Classical Heisenberg spins on the centred rectangular lattice, with J₁, J₃ and J₄

The infinite centred rectangular lattice consists of the integer points (x, y) with x + y even, with metric R² = x² + 2y². Each site has a classical unit vector S in three dimensions, and H = Σ J Sᵢ·Sⱼ, counting each pair once, with couplings labelled by symmetry class.

class | R² | example | pairs per site
1 | 3 | (0,0) to (1,1) | 2
3 | 8 | (0,0) to (0,2) | 1
4 | 11 | (0,0) to (3,1) | 2

Bound the ground-state energy per site, E₀, for (J₁, J₃, J₄) = (10, 11, 5), (6, 2, −3), (5, 1, −1) and (3, −1, −1).

Decimal bounds are rounded outwards (lower ones down, upper ones up). The field that saturates the spins is rounded up, and gaps come from the printed bounds.

The Luttinger–Tisza method relaxes |S| = 1 on every site to ⟨|S|²⟩ = 1 on average. The energy is then a quadratic form in Fourier modes, so E₀ ≥ min λ(k), where λ is Λ = ½ Σ J e^(ik·r), summed over the separations r. Here k·r = ux + vy.
Λ = 2J₁ cos u cos v + J₃ cos 2v + 2J₄ cos 3u cos v

Symmetric points of the zone give:
k₁ = (0°, 0°): 2J₁ + J₃ + 2J₄
k₂ = (90°, 90°): −J₃
k₃ = (0°, 180°): J₃ − 2J₁ − 2J₄

For (10, 11, 5), in terms of each class's mean C = ⟨Sᵢ·Sⱼ⟩, the energy per site is E = 20C₁ + 11C₃ + 10C₄ ≥ −41. A squared sum of the spins a, b, c, … of a cluster is never negative, and averaging it over the cluster's symmetry images constrains these means. Brackets give the classes of its pairs. Elaborate squares can do better than simple ones, but are listed only where they match the best bound from λ.
On the triangle a (0,0), b (1,1), c (0,2) [ab, bc in class 1; ac in 3], L₁ = ⟨|a + b + c|²⟩ = 3 + 4C₁ + 2C₃ ≥ 0.
On the triangle a (0,0), b (3,1), c (0,2) [ac in 3; ab, bc in 4], L₂ = ⟨|a + b + c|²⟩ = 3 + 2C₃ + 4C₄ ≥ 0.
On the sites of L₁, ⟨|a + 2b + c|²⟩ = 6 + 8C₁ + 2C₃, so L₃ = 3 + 4C₁ + C₃ ≥ 0. So E + 45/2 = L₁ + (5/2)L₂ + 4L₃ ≥ 0.
In floating point, λ = 41, −11, −19 at the symmetric points. A numerical search suggests the line k = (0, q). Along it, with t = cos q, λ = 22t² + 30t − 11, which is least at t = −15/22, where it is −467/22. The least found is −21.2273, at k = (0°, 133°). A grid of N steps along each reciprocal period misses at most B(2π/N)²/8, where B sums bounds on Λ's second derivatives in those phases. With B = 92, the grids N = 8, 64, 8192 (refined only where needed, in interval arithmetic) have the least λ = −21.2132, −21.2132, −21.22727, and so prove E₀ ≥ −28.4, −21.325, −21.2273.
Coplanar spins at azimuth k·r on the site at r, with k = (0°, 133°), all at polar angle 90° (as whenever none is given), have C = (−0.681998, −0.069756, −0.681998) and E ≤ −21.2272. So −21.2273 ≤ E₀ ≤ −21.2272. Relative to the size of the upper bound, the gaps were 93% (bonds), 6.0% (squares) and 0.00047% (Luttinger–Tisza, all from the grid and rounding). The lower bound used only ⟨|S|²⟩ = 1, so it holds for every mode. The uniform mode has eigenvalue 41, so at magnetization M, E ≥ −21.2273 + 62.2273M², and a field h ≥ 124.46, which adds −hM, saturates the spins.

For (6, 2, −3), E = 12C₁ + 2C₃ − 6C₄ ≥ −20. Better, E + 16 = 2L₃ + 4(1 + C₁) + 6(1 − C₄) ≥ 0.
Here λ = 8, −2, −4 at the symmetric points. A numerical search suggests the line k = (q, 0). Along it, with t = cos q, λ = −24t³ + 30t + 2, which is least at t = −0.6455. The least found is −10.9099, at k = (130.2°, 0°). With B = 46, the grids N = 8, 64, 8192 have the least λ = −10.7279, −10.9042, −10.9099, and so prove E₀ ≥ −14.3, −10.960, −10.9100.
Coplanar spins with k = (130.2°, 0°) have C = (−0.64546, 1, 0.86074) and E ≤ −10.9099. So −10.9100 ≤ E₀ ≤ −10.9099. The gaps were 83% (bonds), 47% (squares) and 0.00092% (Luttinger–Tisza, all from the grid and rounding).

For (5, 1, −1), E = 10C₁ + C₃ − 2C₄ ≥ −13. Better, E + 11 = L₃ + 6(1 + C₁) + 2(1 − C₄) ≥ 0.
Here λ = 9, −1, −7 at the symmetric points. A numerical search suggests the line k = (q, 180°). Along it, with t = cos q, λ = 8t³ − 16t + 1, which is least at t = 0.8165. The least found is −7.7093, at k = (35.3°, 180°). With B = 22, the grids N = 8, 64, 8192 have the least λ = −7.4853, −7.7049, −7.709297, and so prove E₀ ≥ −9.2, −7.732, −7.7093.
Coplanar spins with k = (35.3°, 180°) have C = (−0.816138, 1, 0.273959) and E ≤ −7.7092. So −7.7093 ≤ E₀ ≤ −7.7092. The gaps were 69% (bonds), 43% (squares) and 0.0013% (Luttinger–Tisza, all from the grid and rounding).

For (3, −1, −1), E = 6C₁ − C₃ − 2C₄ ≥ −9.
Here λ = 3, 1, −5 at the symmetric points. A numerical search suggests the line k = (q, 0). Along it, with t = cos q, λ = −8t³ + 12t − 1, which is least at t = −0.7071. The least found is −6.6569, at k = (135°, 0°). With B = 18, the grids N = 8, 64, 8192 each have the least λ = −6.65685, and so prove E₀ ≥ −8.1, −6.679, −6.6569.
Coplanar spins with k = (135°, 0°) have C = (−0.7071, 1, 0.7071) and E ≤ −6.6568. So −6.6569 ≤ E₀ ≤ −6.6568. The gaps were 35% (bonds) and 0.0015% (Luttinger–Tisza, all from the grid and rounding).